A particle in a convex octagon

The vertices are A(1, 0), B(7, 0), C(10, 6), D(10, 8), E(9, 10), F(3, 10), G(0, 7) and H(0, 1). Bound the lowest eigenvalue λ of the continuum −∇² with hard walls.

Bounds are rounded outwards (lower ones down, upper ones up), and mean energies are rounded up. Gaps and errors come from the printed bounds.

Each side has a linear function d that vanishes on it, and a point's distance from it is d/|∇d|.

side | function | length | value at (5, 5) | length/distance
AB | d₁ = y | 6 | 5 | 6/5
BC | d₂ = y + 14 − 2x | 3√5 | 9 | 5/3
CD | d₃ = 10 − x | 2 | 5 | 2/5
DE | d₄ = 28 − 2x − y | √5 | 13 | 5/13
EF | d₅ = 10 − y | 6 | 5 | 6/5
FG | d₆ = x + 7 − y | 3√2 | 7 | 6/7
GH | d₇ = x | 6 | 5 | 6/5
HA | d₈ = x + y − 1 | √2 | 9 | 2/9

The area is S = 85, the perimeter P = 34.601, and the last column adds up to Q = 7.1306. As d₂ + d₆ + d₇ = 21, the inradius is R ≤ 21/(√5 + √2 + 1) ≤ 4.516. With j = 2.4048255… the first zero of J₀, the classical inequalities for convex regions give:

name | inequality | bound
Hersch | λ ≥ (π/2R)² | 0.1209
Makai | λ ≥ (πP/4S)² | 0.1022
Faber–Krahn | λ ≥ πj²/S | 0.2137
Pólya–Szegő | λ ≤ j²Q/2S | 0.2426
Pólya | λ ≤ (πP/2S)² | 0.4089

Next, |∇ψ|² = (1/10)(∂xψ + 3∂yψ)² + (1/10)(3∂xψ − ∂yψ)². The longest chords in these directions are (10/3)×(1, 3) (between E and (17/3, 0)) and 3×(3, −1) (between G and (9, 4)). On a chord t×v, the squared derivative along v costs at least π²/t², so λ ≥ π²(9/1000 + 1/90) ≥ 0.1984.

Barta's bound is the infimum of −∇²φ/φ for a positive φ. With φ = d₁^0.7 d₂^0.6 d₃^0.3 d₄^0.5 d₅^0.8 d₆^0.3 d₇^0.8 d₈^0.3 that ratio is

0.21/d₁² + 1.2/d₂² + 0.21/d₃² + 1.25/d₄² + 0.16/d₅² + 0.42/d₆² + 0.16/d₇² + 0.42/d₈² − 0.84/(d₁d₂) + 0.7/(d₁d₄) + 1.12/(d₁d₅) + 0.42/(d₁d₆) − 0.42/(d₁d₈) − 0.72/(d₂d₃) − 1.8/(d₂d₄) + 0.96/(d₂d₅) + 1.08/(d₂d₆) + 1.92/(d₂d₇) + 0.36/(d₂d₈) − 0.6/(d₃d₄) + 0.18/(d₃d₆) + 0.48/(d₃d₇) + 0.18/(d₃d₈) − 0.8/(d₄d₅) + 0.3/(d₄d₆) + 1.6/(d₄d₇) + 0.9/(d₄d₈) − 0.48/(d₅d₆) + 0.48/(d₅d₈) − 0.48/(d₆d₇) − 0.48/(d₇d₈).

Exact Bernstein coefficients on 16 triangles show it to be at least 0.173. At (4.8, 5.3), where d = (5.3, 9.7, 5.2, 13.1, 4.7, 6.5, 4.8, 9.1), it is 0.1739. This bound is below Faber–Krahn's.

Crouzeix–Raviart elements prove λ₂ ≥ 0.503, so Temple's bound is mean − variance/(0.503 − mean). The trial states are d₁d₂d₃d₄d₅d₆d₇d₈ times a polynomial. The mean energy and variance below belong to the polynomial that is best for Temple, and Rayleigh's upper bound has its own.

degree | terms | mean | variance | Temple | Rayleigh | gap/Rayleigh | time
0 | 1 | 0.24733 | 0.03105 | 0.1258 | 0.24733 | 49% | 10 ms
1 | 3 | 0.25173 | 0.03092 | 0.1286 | 0.2463 | 48% | 10 ms
2 | 6 | 0.2423 | 0.02321 | 0.1532 | 0.2324 | 34% | 10 ms
4 | 15 | 0.2459 | 0.0164 | 0.1821 | 0.2287 | 20% | 20 ms
6 | 28 | 0.24675 | 0.01383 | 0.1927 | 0.2275 | 15% | 30 ms
8 | 45 | 0.2474 | 0.01225 | 0.1994 | 0.22696 | 12% | 60 ms

Lehmann–Goerisch with 1071 quintic finite-element functions gives 0.2265404 ≤ λ ≤ 0.2265409. Measured from the latter, Temple's error at degree 8 is about 65 times Rayleigh's. At D, with 153.4°, ψ grows as r^1.17, but these polynomials as r².